Temple's bound for H₇⁶⁺ as a hexagonal pyramid

Nuclei 1–6 (charge 1) are at height z = 0, 1.5 from the z axis, at azimuths 0°, 60°, …, 300°; nucleus 7 (charge 1) is at (0,0,1.8). They are held fixed. An electron in ℝ³, at distances r₁, …, r₇ from them, has H = −½Δ − 1/r₁ − … − 1/r₇ in atomic units. We enclose its ground energy E from a trial function's mean ⟨H⟩ and variance σ².

Bounds are rounded outwards (lower ones down, upper ones up), and gaps come from the printed numbers. Each basis's ⟨H⟩ and Eckart's numerator are rounded up, and ρ and Eckart's denominator down.

The point group C₆v makes the sites within {1–6} equivalent. The distances, which the sums use unrounded, are
site | to 1 | to 2 | to 3 | to 4 | to 5 | to 6 | to 7 | others' charge/distance, summed | ⟨H⟩ in its 1s orbital
1 | 0 | 1.5 | 2.60 | 3 | 2.60 | 1.5 | 2.34 | 2.86 | −3.17
7 | 2.34 | 2.34 | 2.34 | 2.34 | 2.34 | 2.34 | 0 | 2.56 | −2.98

The ground state has no node, so the group leaves it unchanged, and all trial functions below are invariant too. If ρ is at most the next level of that symmetry, then ⟨(H−E)(H−ρ)⟩ ≥ 0, so E ≥ ⟨H⟩ − σ²/(ρ − ⟨H⟩) once ⟨H⟩ < ρ. Birman–Schwinger with N Sturmian shells on each of the 7 sites and a bounded tail certifies these floors under the first three such levels:
N | lowest | second | third | time
2 | −4.84 | −4.50 | −3.51 | 20 ms
4 | −3.91 | −2.96 | −2.33 | 20 ms
6 | −3.87 | −2.88 | −2.25 | 30 ms
8 | −3.87 | −2.87 | −2.24 | 60 ms
12 | −3.86 | −2.87 | −2.24 | 0.3 s
18 | −3.857 | −2.861 | −2.234 | 4.2 s
So take ρ = −2.87.

As a first trial function u, add up
10e^(−0.6rᵢ²) + 7e^(−4rᵢ²) for i = 1–6;
9e^(−0.6r₇²) + 3e^(−4r₇²).
With T = −½Δ and V = T − H, normalized u has ⟨T⟩ = 0.572, ⟨V⟩ = 4.296, ‖Tu‖² = 1.182, 2⟨Tu,Vu⟩ = 6.729 and ⟨V²⟩ = 20.036. So ⟨H⟩ is in [−3.724, −3.723] and σ² = ‖Hu‖² − ⟨H⟩² ≈ 1.182 − 6.729 + 20.036 − 13.867, from unrounded integrals, is at most 0.622, which gives E ≥ −3.724 − 0.622/0.853 ≥ −4.46.

Now give each site Gaussians with exponents 0.03×2.5ʲ, j = 0–31 for s, 1–10 for p, 1–6 for d and 2–4 for f, and keep their combinations of that symmetry; the interval integrals take 15 s. Temple uses the Ritz vector, and Lehmann's bound is Temple's maximized over the basis, which grows in j or in angular momentum, whichever gives the smaller σ². The split is the percentage of σ² within 0.1 of a site, from 0.1 to 1, and beyond 1 (uncertified).
basis | size | ⟨H⟩ | σ² ≤ | split | Temple | Lehmann | its gap/(−E)
s, j≤3 | 8 | −3.681 | 0.863 | 26/49/25 | −4.75 | −4.67 | 26%
sp, j≤3 | 17 | −3.793 | 0.574 | 36/52/12 | −4.42 | −4.36 | 15%
sp, j≤6 | 32 | −3.847 | 0.314 | 78/16/6 | −4.17 | −4.13 | 7.3%
sp, j≤10 | 52 | −3.8486 | 0.0875 | 63/14/23 | −3.939 | −3.930 | 2.1%
sp, j≤15 | 62 | −3.8486 | 0.0383 | 16/31/53 | −3.888 | −3.881 | 0.84%
spd, j≤15 | 86 | −3.85595 | 0.00838 | 67/11/22 | −3.8645 | −3.8638 | 0.20%
spd, j≤20 | 96 | −3.85595 | 0.00334 | 18/27/55 | −3.8594 | −3.8587 | 0.071%
spdf, j≤20 | 111 | −3.856292 | 0.000726 | 81/10/9 | −3.85703 | −3.85699 | 0.018%
spdf, j≤25 | 121 | −3.856292 | 0.000208 | 32/37/31 | −3.85651 | −3.85648 | 0.0049%
spdf, j≤31 | 133 | −3.856292 | 0.000156 | 9/49/42 | −3.85646 | −3.85642 | 0.0033%
In the last row Temple's bound is 0.000156/0.986 ≈ 0.00016 under ⟨H⟩, and beats the Sturmian floor −3.857.

Raising the top exponent from 7.3 to 286 divides σ² by 3.6 and lifts Temple's bound by 0.23, while the unrounded ⟨H⟩ moves by 0.002. A missing cusp costs variance in proportion to (charge × ψ)² at the site. The best ψ has |ψ| = 0.29 at {1–6} and |ψ| = 0.18 at {7}, which, counting every site, predicts shares of 94% and 6%; within 0.1 of the sites, the row spdf, j≤20 has 94% and 6%.

Leaving out some of the 133 functions moves the two unrounded bounds as follows:
left out | ⟨H⟩ rises by | Lehmann falls by
j>10 | 7.2×10⁻⁶ | 0.051
exponents up to 0.075 | 1.5×10⁻⁶ | 8.2×10⁻⁶
p | 0.0025 | 0.018
d | 0.0029 | 0.0098
f | 0.00034 | 0.0016
those on {1–6} | 0.088 | 0.17
those on {7} | 0.0031 | 0.0023

The second level's floor from N = 2, −4.50, is under E itself and can't serve as ρ. With ρ = −2.96 from N = 4, Temple's last gap would be 0.00017 in place of 0.00016. Ignoring symmetry, ρ couldn't exceed the first excited level, about −3.242 (uncertified), which would widen the gap at least 1.6-fold. Lehmann's method with two levels under ρ = −2.24 gives E ≥ −3.85637. Its floor for the second level of this symmetry, with the second Ritz value, puts that level in [−2.85958, −2.85921], which is [0.99671, 0.99716] above E. By Eckart's inequality, at most (⟨H⟩ − E)/(ρ − E) ≤ 7.8×10⁻⁵/0.986 ≤ 8.0×10⁻⁵ of the last Ritz vector's squared norm lies outside the true state. Altogether −3.85637 ≤ E ≤ −3.856292.